Moments of a positive wave function for a sextic potential in two dimensions

A particle in two dimensions has H = −∇² + V with V = r⁶/4 + r⁴ + 2r² (ħ²/2m = 1). E₀ is its lowest energy with angular momentum ℓ = 1. Enclose E₀ by the method of Handy and Bessis, with no trial state.

Bounds are rounded outwards (lower ones down, upper ones up). Gaps and percentages come from the rounded numbers as printed.

Writing ψ = re^(iθ)f(r) makes f a radial function in 4 dimensions, with ∇²f = f″ + 3f′/r and weight r³.

The lowest eigenfunction f is positive, so μₙ = (r²ⁿ e^(−r⁴/8 − r²/2), f) are moments of a positive measure; set μ₀ = 1. Moving H onto the test function gives Eμₙ = (H(r²ⁿ e^(−r⁴/8 − r²/2)), f), which fixes each next moment.

Eμ₀ = 4μ₀ + 4μ₁ gives μ₁ = (E − 4)/4. Now μ₁ ≥ 0, that is E ≥ 4.

Eμ₁ = −8μ₀ + 8μ₁ + 6μ₂ gives μ₂ = (E² − 12E + 64)/24. By Cauchy–Schwarz, μ₀μ₂ − μ₁² ≥ 0, that is 80 − E² ≥ 0. Its real zeros are near −8.94 and 8.944. It is negative for E ≥ 9, so E₀ < 9.

Eμ₂ = −24μ₁ + 12μ₂ + 8μ₃ gives μ₃ = (E³ − 24E² + 352E − 1344)/192. By Cauchy–Schwarz, μ₁μ₃ − μ₂² ≥ 0, that is −E⁴ + 12E³ + 256E² − 2112E − 256 ≥ 0. Its real zeros are near −14.8, −0.119, 7.4011 and 19.5. It is negative on [4, 7.4], so E₀ > 7.4.

Eμ₃ = −48μ₂ + 16μ₃ + 10μ₄ gives μ₄ = (E⁴ − 40E³ + 1120E² − 11584E + 46080)/1920. By Cauchy–Schwarz, μ₂μ₄ − μ₃² ≥ 0, that is −E⁶ + 32E⁵ + 256E⁴ − 12416E³ + 84992E² − 446464E + 2764800 ≥ 0. Its real zeros are near −20.9, 8.2258, 15.9 and 29.1. It is negative on [8.23, 9], so E₀ < 8.23.

So 7.40 ≤ E₀ ≤ 8.23, a gap of 11% of the height above the bottom of the well. Numerically (uncertified) E₀ ≈ 7.879. On the same scale the lower bounds 4.00 and 7.40 miss it by 49% and 6.1%, and the upper bounds 9.00 and 8.23 by 14% and 4.5%.